Envelope bounds from Coulomb and oscillator tangents

(a) A particle in two dimensions has H = −∇² + V with V = √r/2 − 1/r (ħ²/2m = 1). E(n, ℓ) is the level with n radial nodes and angular momentum ℓ. Enclose E(0, 0), E(0, 2) and E(2, 1).
(b) As in (a), with V = √r − 1/r.
(c) As in (a), with V = 8√r − 1/r.

Bounds are rounded outwards (lower ones down, upper ones up). Percentage gaps come from the rounded numbers as printed.

(a) Here V′ = 1/(4√r) + 1/r², and
  (r²V′)′ = 3√r/8 ≥ 0
  (V′/r)′ = −3/r⁴ − 3/(8r^(5/2)) ≤ 0
So V is convex in −1/r and concave in r². It lies above each tangent A − Z/r, with levels A − Z²/(2n + 2ℓ + 1)², and below each tangent B + ω²r², with levels B + ω(4n + 2ℓ + 2).

E(0, 0). The best Coulomb contact solves r³V′ = 1/2, near r = 0.463. At r = 4/9, Z = r²V′ = 29/27 and A = V + rV′ = 1/2, so E ≥ 1/2 − (29/27)² = −953/1458 > −0.654. For the oscillator r³V′ = 2 near 1.41. At r = 16/9, ω² = V′/(2r) = 1161/8192 and B = V − rV′/2 = −11/32, so E ≤ −11/32 + 2√(1161/8192) = 3√258/64 − 11/32 < 0.410.

E(0, 2). The best Coulomb contact solves r³V′ = 25/2, near r = 4.08. At r = 4, Z = r²V′ = 3 and A = V + rV′ = 3/2, so E ≥ 3/2 − (3/5)² = 57/50 = 1.14. For the oscillator r³V′ = 18 near 4.88. At r = 49/9, ω² = V′/(2r) = 12177/941192 and B = V − rV′/2 = 235/392, so E ≤ 235/392 + 6√(12177/941192) < 1.282.

E(2, 1). The best Coulomb contact solves r³V′ = 49/2, near r = 5.64. At r = 25/4, Z = r²V′ = 157/32 and A = V + rV′ = 15/8, so E ≥ 15/8 − (157/224)² = 69431/50176 > 1.383. For the oscillator r³V′ = 72 near 9.12. At r = 9, ω² = V′/(2r) = 31/5832 and B = V − rV′/2 = 23/24, so E ≤ 23/24 + 12√(31/5832) = 23/24 + √62/9 < 1.834.

The bounds, and their gap as a share of the state's kinetic energy, are
level | lower | upper | numerical (uncertified) | kinetic energy (uncertified) | gap
E(0, 0) | −0.654 | 0.410 | −0.5446 | 1.21 | 88%
E(0, 2) | 1.140 | 1.282 | 1.2018 | 0.388 | 37%
E(2, 1) | 1.383 | 1.834 | 1.6388 | 0.443 | 102%

(b) Here V′ = 1/(2√r) + 1/r², and
  (r²V′)′ = 3√r/4 ≥ 0
  (V′/r)′ = −3/r⁴ − 3/(4r^(5/2)) ≤ 0
So V is convex in −1/r and concave in r².

E(0, 0). The best Coulomb contact solves r³V′ = 1/2, near r = 0.437. At r = 4/9, Z = r²V′ = 31/27 and A = V + rV′ = 1, so E ≥ 1 − (31/27)² = −232/729 > −0.32. For the oscillator r³V′ = 2 near 1.20. At r = 1, ω² = V′/(2r) = 3/4 and B = V − rV′/2 = −3/4, so E ≤ −3/4 + 2√(3/4) = √3 − 3/4 < 0.99.

E(0, 2). The best Coulomb contact solves r³V′ = 25/2, near r = 3.22. At r = 49/16, Z = r²V′ = 471/128 and A = V + rV′ = 21/8, so E ≥ 21/8 − (471/640)² > 2.08. For the oscillator r³V′ = 18 near 3.81. At r = 4, ω² = V′/(2r) = 5/128 and B = V − rV′/2 = 9/8, so E ≤ 9/8 + 6√(5/128) = 9/8 + 3√10/8 < 2.32.

E(2, 1). The best Coulomb contact solves r³V′ = 49/2, near r = 4.38. At r = 4, Z = r²V′ = 5 and A = V + rV′ = 3, so E ≥ 3 − (5/7)² = 122/49 > 2.48. For the oscillator r³V′ = 72 near 7.01. At r = 25/4, ω² = V′/(2r) = 282/15625 and B = V − rV′/2 = 327/200, so E ≤ 327/200 + 12√(282/15625) < 3.25.

The bounds, and their gap as a share of the state's kinetic energy, are
level | lower | upper | numerical (uncertified) | kinetic energy (uncertified) | gap
E(0, 0) | −0.32 | 0.99 | −0.111 | 1.39 | 94%
E(0, 2) | 2.08 | 2.32 | 2.194 | 0.626 | 38%
E(2, 1) | 2.48 | 3.25 | 2.934 | 0.735 | 105%

(c) Here V′ = 4/√r + 1/r², and
  (r²V′)′ = 6√r ≥ 0
  (V′/r)′ = −3/r⁴ − 6/r^(5/2) ≤ 0
So V is convex in −1/r and concave in r².

E(0, 0). The best Coulomb contact solves r³V′ = 1/2, near r = 0.301. At r = 1/4, Z = r²V′ = 3/2 and A = V + rV′ = 6, so E ≥ 6 − (3/2)² = 15/4 = 3.75. For the oscillator r³V′ = 2 near 0.648. At r = 9/16, ω² = V′/(2r) = 5504/729 and B = V − rV′/2 = 11/6, so E ≤ 11/6 + 2√(5504/729) = 11/6 + 16√86/27 < 7.33.

E(0, 2). The best Coulomb contact solves r³V′ = 25/2, near r = 1.50. At r = 25/16, Z = r²V′ = 141/16 and A = V + rV′ = 15, so E ≥ 15 − (141/80)² = 76119/6400 > 11.89. For the oscillator r³V′ = 18 near 1.75. At r = 16/9, ω² = V′/(2r) = 7641/8192 and B = V − rV′/2 = 229/32, so E ≤ 229/32 + 6√(7641/8192) < 12.96.

E(2, 1). The best Coulomb contact solves r³V′ = 49/2, near r = 2.00. At r = 16/9, Z = r²V′ = 283/27 and A = V + rV′ = 16, so E ≥ 16 − (283/189)² > 13.75. For the oscillator r³V′ = 72 near 3.12. At r = 25/9, ω² = V′/(2r) = 14229/31250 and B = V − rV′/2 = 473/50, so E ≤ 473/50 + 12√(14229/31250) < 17.56.

The bounds, and their gap as a share of the state's kinetic energy, are
level | lower | upper | numerical (uncertified) | kinetic energy (uncertified) | gap
E(0, 0) | 3.75 | 7.33 | 5.114 | 3.10 | 115%
E(0, 2) | 11.89 | 12.96 | 12.482 | 2.90 | 37%
E(2, 1) | 13.75 | 17.56 | 16.204 | 3.57 | 107%